Stretching zero-point energy of trichloromethanol

Consider the 5 bonds of trichloromethanol (SMILES OC(Cl)(Cl)Cl), leaving out all other motion: 1 and 2 are C–Cl (1.821 Å, a = 1.74 Å⁻¹); 3 is C–O (1.347 Å, a = 2.14 Å⁻¹); 4 is C–Cl (1.777 Å, a = 1.74 Å⁻¹); 5 is O–H (0.972 Å, a = 2.33 Å⁻¹). With Δrᵢ a bond's extension and aᵢ its Morse parameter, let xᵢ = aᵢΔrᵢ ∈ ℝ, pᵢ = −i∂/∂xᵢ and yᵢ = 1 − exp(−xᵢ). Wilson's kinetic matrix and B3LYP/def2-SVP force constants, rounded and without couplings under 0.4%, give symmetric matrices g and f. In cm⁻¹, H = p·gp + y·fy, with

p·gp = 5.71(p₁² + p₂² + p₄²) + 11.3p₃² + 96.5p₅² − 2.5p₁p₂ − 3.8(p₁p₃ + p₂p₃) − 2.9(p₁p₄ + p₂p₄) − 3.2p₃p₄ − 3.4p₃p₅,
y·fy = 21500(y₁² + y₂²) + 36200y₃² + 26700y₄² + 37000y₅² + 7200y₁y₂ + 8300(y₁y₃ + y₂y₃) + 6900(y₁y₄ + y₂y₄) − 580(y₁y₅ + y₂y₅) + 7700y₃y₄ + 880y₃y₅.

Bound its lowest eigenvalue E. All claims are about this model, not about experiment.

Bounds, including any figure marked "at least", are rounded outwards (lower ones down, upper ones up); within lower bounds, ε and d·η/2 are rounded up, and the bonds' energies down. The percentages below come from the printed numbers.

Uncoupled, each bond would be a Morse oscillator with energy √(gᵢᵢfᵢᵢ) − gᵢᵢ/4, in all 2·348.951 + 636.753 + 389.030 + 1865.452 = 3589.137. Since |2gᵢⱼpᵢpⱼ| ≤ ε(gᵢᵢpᵢ² + gⱼⱼpⱼ²) for ε = |gᵢⱼ|/√(gᵢᵢgⱼⱼ), and likewise for f, paying for the cross terms leaves the shares (0.29, 0.29, 0.274, 0.292, 0.948) of the gᵢᵢ and (0.528, 0.528, 0.565, 0.588, 0.965) of the fᵢᵢ. So E ≥ 2·136.69 + 250.87 + 161.37 + 1784.43 = 2470.05, and with one quantum in bond 1 the next level is at least 2740.94.

Completing a square with any vector field F(x) gives p·gp ≥ div F − F·g⁻¹F. Take F = N(y − η) for a matrix N with diagonal d, so that div F = Σdᵢ(1 − yᵢ), and put η = f⁻¹d/2. What remains is a quadratic form, and

E ≥ tr N − d·η/2 whenever f − Nᵀg⁻¹N ⪰ 0.

For N = diag(213.3, 213.3, 440.3, 242.8, 1850.1) that matrix has the pivots 9930, 9720, 9520, 6530, 0.948, and E ≥ 2959.8 − 25.24. The choice N = √(gf) makes the matrix vanish. Its trace is half the sum of the harmonic frequencies 497.8, 705.9, 790.8, 1249.3, 3778.9, which before their rounding is at least 3511.40. It has d = (319.32, 319.32, 620.10, 363.35, 1889.31) and η = (0.00493, 0.00493, 0.00664, 0.00457, 0.0255), whose unrounded values give d·η/2 ≤ 28.58.

From above, take the product of exp(−bᵢ(1 − mᵢ)xᵢ + bᵢyᵢ), with b = (61.36, 61.36, 56.6, 68.38, 19.58) and means ⟨y⟩ = m = (0.00548, 0.00548, 0.00674, 0.00492, 0.0255). Its energy is 1780.99 (kinetic) + 1781.12 (variances) + 29.09 (m·fm). Ritz's method multiplies it by polynomials in y. Each distance below is to the best opposite bound, 3482.82 or 3483.20, relative to the anharmonic correction 28.58.

method | bound | distance | time
N diagonal | ≥ 2934.56 | 1920% | 20 ms
N on bonds that meet (19 entries) | ≥ 3474.5 | 30% | 40 ms
N full (25 entries) | ≥ 3482.82 | 1.3% | 10 ms
degree 0 (1 function) | ≤ 3591.2 | 379% | 40 ms
degree 2 (21 functions) | ≤ 3499.7 | 59% | 40 ms
degree 4 (126 functions) | ≤ 3486.2 | 12% | 40 ms
degree 6 (462 functions) | ≤ 3483.76 | 3.3% | 50 ms
degree 8 (1287 functions) | ≤ 3483.31 | 1.7% | 100 ms
degree 12 (6188 functions) | ≤ 3483.20 | 1.3% | 400 ms

Temple's inequality cannot start, since 2740.94 is 742 below the trial energy. So 3482.82 ≤ E ≤ 3483.20 for trichloromethanol, and the uncoupled value is too high by at least 100.

Forcing some entries of N to zero, and maximizing its trace again, shows what the 5 kinds of pair with the largest |NᵢⱼNⱼᵢ| are worth; the loss is the fall in the lower bound. Couplings are relative to the geometric mean of the diagonal, and the correlation of the y's is the Ritz state's.

pairs | bonds | in g | in f | correlation | loss
(1,4) (2,4) | C–Cl, C–Cl | −0.254 | 0.144 | −0.198 | 110
(1,2) | C–Cl, C–Cl | −0.219 | 0.167 | −0.197 | 52
(3,4) | C–O, C–Cl | −0.199 | 0.124 | −0.143 | 58
(1,3) (2,3) | C–Cl, C–O | −0.237 | 0.149 | −0.172 | 110
(3,5) | C–O, O–H | −0.051 | 0.012 | −0.029 | 19

For other masses, recalculate the full N, and the Ritz value at degree 12 with b and m adapted to the new g. A deuteron on bond 5 makes g₅₅ = 51.13 and 2979.41 ≤ E ≤ 2979.79.

Gaps and ratios use the printed bounds unless stated. Intermediate decimals and uncertified values are each rounded from full precision. The final lower bound is that of the full N, kept to eight decimals.